The quadrupole moment Θ_xx of trans-diphosphene from density matrices under an energy cap

trans-Diphosphene, HPPH, is a chain H–P–P–H with dihedral angle τ (0° is cis), with its middle bond along z, lying in the yz plane when planar. It has P–H = 1.44 Å, P–P = 2.04 Å, ∠HPP = 94° and τ = 180°. Ĥ is the Coulomb Hamiltonian of 8 electrons (24 more are frozen) in 8 orbitals: 6bu² 6ag² 7ag² 2au² of Hartree–Fock (RHF) in cc-pVDZ, and the 4 virtual combinations closest to the STO-3G space. Its rounded integrals define a finite-basis problem, not the continuum one. Energies are in mEh, with totals counted from E(RHF) = −682.612 Eh. The Fock levels are 6bu −489 (82% on P), 6ag −477 (59% on P), 7ag −366 (92% on P), 2au −352 (100% on P), 2bg 105 (100% on P), 7bu 342 (81% on P), 8ag 433 (61% on P) and 8bu 442 (69% on P). Percentages are uncertified weights of orbitals on sets of like atoms and, below, of vectors in excitations i → a of the RHF determinant (only the largest are listed).

ψ is the lowest of 480 ¹Ag states (in C₂h), and A is the quadrupole moment Θ_xx, ½Σq(3x² − r²) over all charges q, about the centre of nuclear charge (in ea₀²). Operators are projected on these states. Enclose ⟨A⟩ in ψ by semidefinite programs over the 334 elements of the one- and two-electron density matrices, given the electron number N, the spin S and an upper bound U on the energy. Bounds are rounded outwards. Widths are taken from the printed bounds; other table entries, intermediate steps and diagnostics use unrounded values.

The one-electron matrix of A has the rounded eigenvalues −1.5, 0.55, 1.47, 2.8, 2.89, 3.84, 5.75, 5.98, and the nuclei and frozen electrons add −20.41. Filling the unrounded ones from either end with 4 pairs gives A₋ = −13.8 ≤ A ≤ A₊ = 16.6. Shell by shell, RHF gives −20.408 (nuclei and frozen electrons) + 2×3.428 (6bu) + 2×3.920 (6ag) + 2×4.381 (7ag) − 2×1.495 (2au) ≈ 0.06. Every state has ⟨O†O⟩ ≥ 0 for O ~ aa (D), a†a† (Q) and a†a (G), and ⟨O†O + OO†⟩ ≥ 0 for aaa (T1) and a†aa (T2). For O ~ a†a that keep its spin and spatial symmetry, the eigenstate ψ also obeys 6 Brillouin equations ⟨[Ĥ, O]⟩ = 0 (B) and, being the lowest, stability, ⟨[O†, [Ĥ, O]]⟩ ≥ 0 (St). So ⟨A⟩ lies between the extremes of A over all density matrices that pass these tests and have ⟨Ĥ⟩ ≤ U; no gap is needed. With U = −59.97, from full CI, verified dual solutions give these intervals, whose widths are in units of 0.145, the distance from RHF's 0.060 to the uncertified true 0.205:
conditions | largest block | seconds | energy ≥ | ⟨A⟩ | width
D and occupations ≤ 2 | 14 | 0.47 | −1577 | [−13.8, 16.6] | 210
DQ | 14 | 0.44 | −540 | [−5.7, 6.0] | 81
DQG | 20 | 1.1 | −68.0 | [−0.6, 1.0] | 11
DQG + B | 20 | 1.0 | −68.0 | [−0.08, 0.51] | 4.1
DQG + T1 + T2 | 144 | 28 | −60.21 | [0.08, 0.33] | 1.7
DQG + T1 + T2 + B | 144 | 26 | −60.21 | [0.165, 0.244] | 0.54

B removes 63% of the DQG width. It cannot raise the energy bound, since the relaxed set is closed under orbital rotations. T1 and T2 take the distance from that bound to U from 8.03 to 0.24, for which a square-root law predicts a width of 1.6×√(0.24/8.03) ≈ 0.28; it is 0.25. Keeping occupations between 0 and 2, DQG + B gives [−0.26, 0.60] without D, [−0.34, 0.65] without Q and [−5.0, 5.7] without G.

On states of this N and S, with the squares O†O sorted by O's spin, the DQG certificates read, with rounded multipliers, A + 0.6 ⪰ 0.0455(U − Ĥ) + squares, whose mean in ψ includes 54% from singlet G, 21% from triplet G and 11% from singlet D; and 1.0 − A ⪰ 0.0458(U − Ĥ) + squares, whose mean in ψ includes 55% from singlet G, 24% from triplet G and 11% from singlet Q. DQG's extreme one-electron density matrices (uncertified) differ most in:
element | of A | at the minimum | in ψ | at the maximum
6bu–7bu | 1.67 | −0.129 | −0.014 | 0.091
6ag–8ag | 1.26 | −0.063 | 0.001 | 0.076
7ag–8ag | 0.88 | −0.021 | 0.029 | 0.090
2au | −1.5 | 1.935 | 1.925 | 1.886
The minimum has |⟨[Ĥ, O]⟩| = 140 for the rotation of 6bu into 7bu, and a violated doublet T2 condition, led by a†(8ag) a(8bu) a(6ag). The maximum has |⟨[Ĥ, O]⟩| = 140 for the rotation of 6bu into 7bu, and a violated doublet T2 condition, led by a†(8ag) a(8bu) a(6ag).

Looser caps give these intervals, beside the extremes over genuine states under the same cap:
cap U | all ¹Ag states (uncertified) | DQG | DQG + B | DQG + B + St
none | – | [−13.8, 16.6] | [−11.0, 14.3] | [−10.0, 12.8]
0 (RHF) | [−1.8, 2.2] | [−2.1, 2.4] | [−1.4, 1.4] | [−1.4, 1.4]
−57.1 (CISD) | [−0.23, 0.64] | [−0.7, 1.1] | [−0.15, 0.57] | [−0.15, 0.57]
−59.97 (full CI) | [0.177, 0.232] | [−0.6, 1.0] | [−0.08, 0.51] | [−0.08, 0.51]

Under the RHF and CISD caps, DQG + B gives a narrower interval than perfect knowledge of which density matrices belong to states would. With no cap, B and St leave 75% of DQG's interval, and B alone 83%. The RHF value, 0.06003, is first excluded by DQG + T1 + T2, and DQG + T1 + T2 + B proves that correlation in this space raises ⟨A⟩ by 0.104 to 0.184 ea₀². ⟨A⟩ is positive, as DQG + T1 + T2 is the first to prove.